Building the Kantorovich potential of five electrons on 8 sites of a triangular lattice

A finite lattice model has five electrons, at most two per site. Along two unit vectors at 60°, the sites are A (2,0), B (1,1), C (2,1), D (0,2), E (1,2), F (2,2), G (0,3), H (1,3):

    A
   B C
  D E F
   G H

The screened pair energy 100 exp(−r/5)/r is rounded to w = 82, 41, 34, 22 at squared distances r² = 1, 3, 4, 7. A pair on one site has w = 160. The mean occupations are ρ = A 0.3, B 0.75, C 0.65, D 0.65, E 0.45, F 0.75, G 0.6, H 0.85. A plan is a mixture of configurations (lists of occupied sites) with these means, and V is the least mean repulsion of any plan. No quantum state with these occupations has less.

The pair energies are
    A   B   C   D   E   F   G   H
A 160  82  82  34  41  34  22  22
B     160  82  82  82  41  41  34
C         160  41  82  82  34  41
D             160  82  34  82  41
E                 160  82  82  82
F                     160  41  82
G                         160  82
H                             160

Given any potential u on the sites, call a configuration's repulsion minus its sum of u its net energy. If c is the lowest of the 504 net energies, averaging gives V ≥ c + Σ u_i ρ_i. Start from u = 0. The lowest configuration is ADFGH, so V ≥ c = 34 + 34 + 22 + 22 + 34 + 82 + 41 + 41 + 82 + 82 = 474.

If every lowest configuration has at most k electrons in a set S, but ρ(S) > k, raising u on S by δ gains δ(ρ(S) − k), until a fuller configuration ties. Each step scans many sets for an S with a large gain. It lists the configurations that are lowest, then one that ties with them soonest and its present net energy.
1. S = BCDEFGH has ρ = 4.7 but gets 4 from ADFGH. BCDFG has 5 there, at 560, so δ = 86. Now u = (0, 86, 86, 86, 86, 86, 86, 86), c = 130, V ≥ 534.2.
2. S = E has ρ = 0.45 but gets none from ADFGH, BCDFG, BCDFH, BCDGH, BCFGH, BDFGH, CDFGH. ADEFG has 1 there, at 534 − 86 − 86 − 86 − 86 = 190, so δ = 60. Now u = (0, 86, 86, 86, 146, 86, 86, 86), c = 130, V ≥ 561.2.
3. S = BE has ρ = 1.2 but gets at most 1 from ADEFG, ADEFH, ADFGH, BCDFG, BCDFH, BCDGH, BCFGH, BDFGH, CDFGH. ABEFG has 2 there, at 548 − 86 − 146 − 86 − 86 = 144, so δ = 14. Now u = (0, 100, 86, 86, 160, 86, 86, 86), c = 116, V ≥ 564.
4. S = CE has ρ = 1.1 but gets at most 1 from ABEFG, ADEFG, ADEFH, BCDFG, BCDFH, BCDGH, BCFGH, BDFGH. BCEGH has 2 there, at 642 − 100 − 86 − 160 − 86 − 86 = 124, so δ = 8. Now u = (0, 100, 94, 86, 168, 86, 86, 86), c = 108, V ≥ 564.8.
5. S = BDEFGH has ρ = 4.05 but gets 4 from ABEFG, ADEFG, ADEFH, BCDFG, BCDFH, BCDGH, BCEGH, BCFGH. BDEFH has 5 there, at 642 − 100 − 86 − 168 − 86 − 86 = 116, so δ = 8. Now u = (0, 108, 94, 94, 176, 94, 94, 94), c = 76, V ≥ 565.2.

The lowest configurations can now be mixed into ρ, and such a plan attains the bound:
probability | configuration | repulsion | sum of u
0.25 | ADEFH | 34 + 41 + 34 + 22 + 82 + 34 + 41 + 82 + 82 + 82 = 534 | 458
0.15 | BCDFH | 82 + 82 + 41 + 34 + 41 + 82 + 41 + 34 + 41 + 82 = 560 | 484
0.15 | BCEGH | 82 + 82 + 41 + 34 + 82 + 34 + 41 + 82 + 82 + 82 = 642 | 566
0.15 | BCFGH | 82 + 41 + 41 + 34 + 82 + 34 + 41 + 41 + 82 + 82 = 560 | 484
0.1 | BCDFG | 82 + 82 + 41 + 41 + 41 + 82 + 34 + 34 + 82 + 41 = 560 | 484
0.1 | BCDGH | 82 + 82 + 41 + 34 + 41 + 34 + 41 + 82 + 41 + 82 = 560 | 484
0.05 | ABEFG | 82 + 41 + 34 + 22 + 82 + 41 + 41 + 82 + 82 + 41 = 548 | 472
0.05 | BDFGH | 82 + 41 + 41 + 34 + 34 + 82 + 41 + 41 + 82 + 82 = 560 | 484
Hence V = 0.25·534 + 0.15·560 + 0.15·642 + 0.15·560 + 0.1·560 + 0.1·560 + 0.05·548 + 0.05·560 = 565.2, which is 343.15 below the mean field, ½Σ_ij w_ij ρ_i ρ_j = 908.35. Relative to that 343.15, the gap was 27% initially, 9.0% after step 1, 0.35% after step 3 and 0.12% after step 4.